A lower bound worked in full for the thioformaldehyde radical anion (H₂CS⁻) with C–S at 2.5 Å, (3e, 3o)

The model geometry is planar C2v, with these bond lengths in Å: C–S 1.71; each C–H 1.10. Angle: H1–C–H2 115°. From there C–S is set to 2.5 Å, the pieces moving rigidly. H is the Coulomb Hamiltonian of 3 electrons in the 3 natural orbitals of a ²B₁ CASSCF/def2-SVP solution, with 11 inner orbitals (6 a₁, 2 b₁, 3 b₂) kept full.

Orbitals (C2v labels; main atomic weights):
1 (a₁): σ(C–S); S 3p 42%, C 2p 41%
2 (b₁): C 2pπ
3 (a₁): σ*(C–S); S 3p 57%, C 2p 26%

With E_pq = Σ_σ a†_pσ a_qσ, and leaving out the constant energy of the nuclei and inner orbitals, H = Σ h_pq E_pq + ½ Σ (pq|rs)(E_pq E_rs − δ_qr E_ps). The integrals below, rounded to whole millihartrees (mEh), define this finite model, whose lower bounds say nothing about the continuum. Those not related to them by permutation symmetry are zero.
h₁₁ = −952, h₂₂ = −907, h₃₃ = −688, h₁₃ = 220
(11|11) = 429, (22|22) = 543, (33|33) = 431, (11|22) = 384, (11|33) = 417, (22|33) = 364
(12|12) = 30, (13|13) = 147, (23|23) = 24
(11|13) = −69, (12|23) = −26, (13|22) = −150, (13|33) = −37

Enclose its lowest doublet energy E by a trial state and a certificate short enough to check.

Energy bounds are rounded outwards (lower ones down, upper ones up), and floors on eigenvalues and the certificate's constant are rounded down. Gaps come from the printed energies.

The determinant Φ with occupations |210⟩ has E₀ = 2h₁₁ + h₂₂ + (11|11) + 2(11|22) − (12|12) = −1644. These orthogonal functions have its spin:
E₃₁²Φ/2, with coupling to Φ (13|13) = 147, lies −2h₁₁ + 2h₃₃ − (11|11) + (33|33) − 2(11|22) + 2(22|33) + (12|12) − (23|23) = 496 above it
E₂₁E₃₂Φ, with squared norm 2 and coupling to Φ −h₁₃ − (11|13) + 2(12|23) − (13|22) = −53
On Φ and these, H − E₀ has the lower triangle [0; 147, 496; −53, −7, 413]. The coefficients 1, −0.27, 0.1 give E ≤ −1644 − 49.3136/1.0929 ≤ −1689.12. Full CI, which is numerically exact, gives E ≤ −1692.371, so the correlation energy E₀ − E is 48.371 mEh.

On 3 electrons, H is a sum over pairs of K = (h + h′)/2 + v, where h and h′ act on the pair's two electrons and v is their repulsion. A doublet has on average 1.5 singlet and 1.5 triplet pairs. Each costs at least K's lowest eigenvalue for its spin (the D condition). The normalized pair 11 has 2×(−952)/2 + 429 = −523.0, and 12 has (−952 − 907)/2 + 384 ± 30. Here are K's blocks, as rounded lower triangles, each with a floor on its eigenvalues that was proved by exact elimination.
Singlet 11, 13, 22, 33: [−523.0; 58.0, −256.0; 30.0, −36.8, −364.0; 147.0, 103.2, 24.0, −257.0] ≥ −590.4
Singlet 12, 23: [−515.5; −66.0, −409.5] ≥ −547.2
Triplet 12, 23: [−575.5; 14.0, −457.5] ≥ −577.2
Triplet 13: −550.0
So E ≥ −1.5×590.4 − 1.5×577.2 = −1751.4, a gap of 122% of the correlation energy.

Holes give the Q condition. The full shell has the Fock elements F₁₁ = −952 + 429 + 2×384 − 30 + 2×417 − 147 = 902, F₂₂ = −907 + 543 + 2×384 − 30 + 2×364 − 24 = 1078, F₃₃ = −688 + 431 + 2×417 − 147 + 2×364 − 24 = 1134 and F₁₃ = −160, and the energy tr(h + F) = 567. Its 3 holes have −F for h and the same repulsion, and form 1.5 singlet and 1.5 triplet pairs.
Singlet 11, 13, 22, 33: [−473.0; 15.6, −454.0; 30.0, −36.8, −535.0; 147.0, 60.8, 24.0, −703.0] ≥ −782.6
Singlet 12, 23: [−576.0; −96.0, −718.0] ≥ −766.5
Triplet 12, 23: [−636.0; 44.0, −766.0] ≥ −779.5
Triplet 13: −748.0
So E ≥ 567 − 1.5×782.6 − 1.5×779.5 ≥ −1776.2, a gap of 173%.

Subtracting squares first does better. Let γ_pq = ⟨E_pq⟩ and Γ_pq,rs = Σ_στ ⟨a†_pσ a†_qτ a_sτ a_rσ⟩ = Γ_qp,sr = Γ_rs,pq in a real state, so that ⟨H⟩ = Σ h_pq γ_pq + ½ Σ (pr|qs) Γ_pq,rs. ‖B‖² is ⟨B†B⟩ summed over any spin components, P†_pq = a†_p↑a†_q↓ + a†_q↑a†_p↓ (one term if p = q), and σ_pq = a†_p σ a_q with Pauli's matrices.
s₁ = ‖σ₁₃ − 0.28σ₃₁ + 0.18σ₂₂‖² = 0.2352γ₁₁ + 0.0972γ₂₂ + 3γ₃₃ − 2.1568Γ₁₃,₁₃ − 1.0784Γ₁₃,₃₁ − 0.0972Γ₂₂,₂₂ + 1.68Γ₁₁,₃₃ − 0.5184Γ₁₂,₂₃ − 0.2592Γ₁₂,₃₂
s₂ = ‖P†₁₃ + 0.52P†₁₁ + 0.16P†₃₃‖² = 2.296 − 1.2704γ₁₁ − 1.0256γ₃₃ − 1.36γ₁₃ + 0.1352Γ₁₁,₁₁ + Γ₁₃,₁₃ + Γ₁₃,₃₁ + 0.0128Γ₃₃,₃₃ + 1.04Γ₁₁,₁₃ + 0.0832Γ₁₁,₃₃ + 0.32Γ₁₃,₃₃
s₃ = ‖P†₂₂ + 0.4P†₁₁ + 0.12P†₃₃‖² = 1.1744 − 0.16γ₁₁ − γ₂₂ − 0.0144γ₃₃ + 0.08Γ₁₁,₁₁ + 0.5Γ₂₂,₂₂ + 0.0072Γ₃₃,₃₃ + 0.4Γ₁₁,₂₂ + 0.048Γ₁₁,₃₃ + 0.12Γ₂₂,₃₃
s₄ = ‖P†₁₂ − 0.39P†₂₃‖² = 2.3042 − γ₁₁ − 1.1521γ₂₂ − 0.1521γ₃₃ + 0.78γ₁₃ + Γ₁₂,₁₂ + Γ₁₂,₂₁ + 0.1521Γ₂₃,₂₃ + 0.1521Γ₂₃,₃₂ − 0.78Γ₁₂,₂₃ − 0.78Γ₁₂,₃₂
s₅ = ‖P†₁₁ − 0.57P†₁₃ + 0.3P†₃₃‖² = 1.7398 − 1.3249γ₁₁ − 0.4149γ₃₃ + 1.482γ₁₃ + 0.5Γ₁₁,₁₁ + 0.3249Γ₁₃,₁₃ + 0.3249Γ₁₃,₃₁ + 0.045Γ₃₃,₃₃ − 1.14Γ₁₁,₁₃ + 0.3Γ₁₁,₃₃ − 0.342Γ₁₃,₃₃
s₆ = ‖P†₁₁ − 0.43P†₂₂ + 0.31P†₃₃‖² = 1.281 − γ₁₁ − 0.1849γ₂₂ − 0.0961γ₃₃ + 0.5Γ₁₁,₁₁ + 0.09245Γ₂₂,₂₂ + 0.04805Γ₃₃,₃₃ − 0.43Γ₁₁,₂₂ + 0.31Γ₁₁,₃₃ − 0.1333Γ₂₂,₃₃

In ⟨H⟩ − 69.7s₁ − 77.8s₂ − 66s₃ − 14.2s₄ − 1.7s₅ − s₆, these coefficients change:
constant: −2.296×77.8 − 1.1744×66 − 2.3042×14.2 − 1.7398×1.7 − 1.281×1 ≥ −293.1
γ₁₁: −952 − 0.2352×69.7 + 1.2704×77.8 + 0.16×66 + 14.2 + 1.3249×1.7 + 1 ≈ −841.54
γ₂₂: −907 − 0.0972×69.7 + 66 + 1.1521×14.2 + 0.1849×1 ≈ −831.23
γ₃₃: −688 − 3×69.7 + 1.0256×77.8 + 0.0144×66 + 0.1521×14.2 + 0.4149×1.7 + 0.0961×1 ≈ −813.4
γ₁₃: 440 + 1.36×77.8 − 0.78×14.2 − 1.482×1.7 ≈ 532.21
Γ₁₁,₁₁: 214.5 − 0.1352×77.8 − 0.08×66 − 0.5×1.7 − 0.5×1 ≈ 197.35
Γ₁₂,₁₂: 384 − 14.2 = 369.8
Γ₁₂,₂₁: 30 − 14.2 = 15.8
Γ₁₃,₁₃: 417 + 2.1568×69.7 − 77.8 − 0.3249×1.7 ≈ 488.98
Γ₁₃,₃₁: 147 + 1.0784×69.7 − 77.8 − 0.3249×1.7 ≈ 143.81
Γ₂₂,₂₂: 271.5 + 0.0972×69.7 − 0.5×66 − 0.09245×1 ≈ 245.18
Γ₂₃,₂₃: 364 − 0.1521×14.2 ≈ 361.84
Γ₂₃,₃₂: 24 − 0.1521×14.2 ≈ 21.84
Γ₃₃,₃₃: 215.5 − 0.0128×77.8 − 0.0072×66 − 0.045×1.7 − 0.04805×1 ≈ 213.9
Γ₁₁,₁₃: −138 − 1.04×77.8 + 1.14×1.7 ≈ −216.97
Γ₁₁,₂₂: 30 − 0.4×66 + 0.43×1 = 4.03
Γ₁₁,₃₃: 147 − 1.68×69.7 − 0.0832×77.8 − 0.048×66 − 0.3×1.7 − 0.31×1 ≈ 19.44
Γ₁₂,₂₃: −52 + 0.5184×69.7 + 0.78×14.2 ≈ −4.79
Γ₁₂,₃₂: −300 + 0.2592×69.7 + 0.78×14.2 ≈ −270.86
Γ₁₃,₃₃: −74 − 0.32×77.8 + 0.342×1.7 ≈ −98.31
Γ₂₂,₃₃: 24 − 0.12×66 + 0.1333×1 ≈ 16.21
Sharing each, unrounded, among its equal moments gives new integrals, and a new K.
Singlet 11, 13, 22, 33: [−446.84; 34.74, −194.68; 4.03, −36.77, −340.87; 19.44, 118.65, 16.21, −385.59] ≥ −452.50
Singlet 12, 23: [−450.79; −4.77, −438.63] ≥ −452.44
Triplet 12, 23: [−482.39; −0.02, −482.31] ≥ −482.40
Triplet 13: at least −482.31
So E ≥ −293.1 − 1.5×452.50 − 1.5×482.40 = −1695.45, a gap of 6.4%, and with the short trial state −1695.45 ≤ E ≤ −1689.12.

What each square buys, with the weights optimized afresh each time:
square | E ≥ with those up to it | E ≥ with all but it
s₁ | −1732.1 | −1707.5
s₂ | −1706.6 | −1728.0
s₃ | −1701.9 | −1706.5
s₄ | −1695.5 | −1701.9
s₅ | −1695.4 | −1695.5
s₆ | −1695.4 | −1695.4

A semidefinite program over all squares of aa, a†a† and a†a (DQG) certifies −1695.22 (a gap of 5.9%, in 0.01 s). Adding T1 and T2′, the sums of two squares of cubic operators whose three-electron terms cancel, gives −1692.372 (exact but for rounding).